Closed-form bounds for a C₂₂H₁₆ hydrocarbon with four hexagons in the Hubbard model

The molecule is C₂₂H₁₆, with the SMILES C(=Cc1c2ccccc2cc2ccccc12)c1ccccc1. Its 22 carbons, numbered in that order, have one π orbital each, and the 25 bonds are 1–2–…–16, 17–18–19–20–21–22, 1–17, 3–16, 4–9, 11–16 and 17–22. The Hamiltonian is H = −t Σ hᵢⱼ + U Σ nᵢ↑nᵢ↓, where hᵢⱼ = Σσ (c†ᵢσ cⱼσ + h.c.) hops along a bond. Here t = 1 and U = 2.4, so energies are in units of t.

We bracket E₀, the lowest energy of this finite lattice model with 22 π electrons, from the bond graph and its spectrum. Working figures are rounded, while bounds come from interval arithmetic.

Bounds are rounded outwards (lower ones down, upper ones up), and working figures to the nearest. Gaps and percentages come from the printed bounds, and a percentage after “at least” is rounded down.

The graph is bipartite, with the 11 atoms 1, 3, 5, 7, 9, 11, 13, 15, 18, 20 and 22 on one sublattice and 11 on the other, so by Lieb's theorem the ground state has spin 0. Its adjacency matrix A has no zero eigenvalues, and the eigenvalues are ±x, where y = x² solves y¹¹ − 25y¹⁰ + 266y⁹ − … − 64 = 0. So x = 2.4768, 2.1411, 2, 1.6777, 1.4142, 1.3169, 1 (three times), 0.8007 and 0.3015. Dropping the repulsion gives E₀ ≥ −2Σx ≥ −30.258.

At half filling the repulsion equals 1.2Σ(nᵢ − 1)². Shared equally among each atom's bonds, it leaves 25 dimers, whose lowest states are singlets at w/2 − √(w²/4 + 4), with w the mean of 2.4/degree over the two ends.

degrees | bonds | w | energy ≥
2 and 2 | 11 | 6/5 | −1.4881
2 and 3 | 10 | 1 | −1.5616
3 and 3 | 4 | 4/5 | −1.6397

These add up to −38.5439, worse than dropping the repulsion. Give each atom all of its repulsion and half of each hop. Its d neighbours act as one orbital with hopping √d/2, so that star's lowest energy is 0.6 − √(0.36 + d). With 16 of degree 2 and six of degree 3, E₀ ≥ −16×0.9363 − 6×1.2331 = −22.3794.

Langer and Mattis's bound splits H − 13.2 by spin, into two copies of Tσ + 0.6Σsᵢ(nᵢσ − ½), where Tσ is one spin's hopping and sᵢ = 2nᵢ,−σ − 1 = ±1 is conserved. With s the diagonal matrix of those signs, each is at least −½tr√(A² + 0.36 − 0.6(As + sA)). Changing sign on one sublattice reverses only the last term, so by concavity it can be dropped:
E₀ ≥ 13.2 − tr√(A² + 0.36) ≈ 13.2 − 2(2.5484 + 2.2236 + 2.0881 + 1.7818 + 1.5362 + 1.4471 + 3×1.1662 + 1.0006 + 0.6715) = −20.3918, and the certified bound is E₀ ≥ −20.392.

For upper bounds, let the two spins fill the negative levels of −A with opposite staggered potentials ±Δ. At Δ = 0.4, with ω = √(x² + Δ²), each eigenvalue ±x contributes −x²/ω to the hopping energy and Δ/ω to the total staggered moment.

x | eigenvalues | ω | x²/ω | Δ/ω
2.4768 | 2 | 2.509 | 2.445 | 0.159
2.1411 | 2 | 2.178 | 2.105 | 0.184
2.0000 | 2 | 2.040 | 1.961 | 0.196
1.6777 | 2 | 1.725 | 1.632 | 0.232
1.4142 | 2 | 1.470 | 1.361 | 0.272
1.3169 | 2 | 1.376 | 1.260 | 0.291
1.0000 | 6 | 1.077 | 0.929 | 0.371
0.8007 | 2 | 0.895 | 0.716 | 0.447
0.3015 | 2 | 0.501 | 0.181 | 0.798

The hopping energy is −28.896, and the moment per atom is m = 0.3356. Each atom's double occupancy is (1 − mᵢ²)/4, and uneven moments only lower the total, so this spin-density wave's repulsion is at most 13.2(1 − m²) ≈ 11.713, and E₀ ≤ −17.182. A self-consistent unrestricted determinant reaches −17.218, with |n↑ − n↓| = 0.49 (1, 10), 0.43 (2), 0.38 (8, 12), 0.36 (3, 5, 15), 0.34 (6, 14, 18, 22), 0.33 (7, 13), 0.32 (20), 0.30 (19, 21), 0.27 (4, 16) and 0.26 (9, 11, 17) on the atoms in brackets.

The free determinant Φ can also be mixed with Σ(nᵢ↑ − ½)(nᵢ↓ − ½)Φ. Φ's bond orders pᵢⱼ = (sign A)ᵢⱼ are 0.786 (1–2), 0.444 (1–17), 0.486 (2–3), 0.532 (3–4), 0.561 (4–5), 0.496 (4–9), 0.724 (5–6), 0.594 (6–7), 0.733 (7–8), 0.538 (8–9), 0.595 (9–10), 0.596 (17–18), 0.683 (18–19) and 0.655 (19–20) up to symmetry. Before rounding, they have Σp⁴ = 3.909 over all pairs and Σp³ = 5.905 over bonds. By Wick's theorem the new state has norm² v = (22 + 2×3.909)/16 = 1.864, and lies (30.258 + 2×5.905)/(4v) = 5.642 above Φ. This two-state mixture has about −17.058 + 2.821 − √(2.821² + 5.76v), and gives E₀ ≤ −18.560.

With the two-state mixture, −20.392 ≤ E₀ ≤ −18.560, a gap of 9.9% of that state's binding energy from separate atoms. A matrix-product state of bond dimension 200 reaches −19.148, so at least 32% of that gap is on the upper side. Redoing the closed-form constructions at other U, with Δ retuned (to 0, the free determinant, for U ≤ 2), gives:

U | E₀ ≥ | ≤ spin-density wave | ≤ two-state mixture | gap to the best of these
0.5 | −27.678 | −27.507 | −27.589 | 0.32%
1 | −25.413 | −24.757 | −25.070 | 1.4%
2 | −21.657 | −19.257 | −20.362 | 6.4%
4 | −16.355 | −11.538 | −11.582 | 41%
8 | −10.564 | −6.114 | 5.284 | 73%
16 | −5.931 | −3.107 | 38.540 | 91%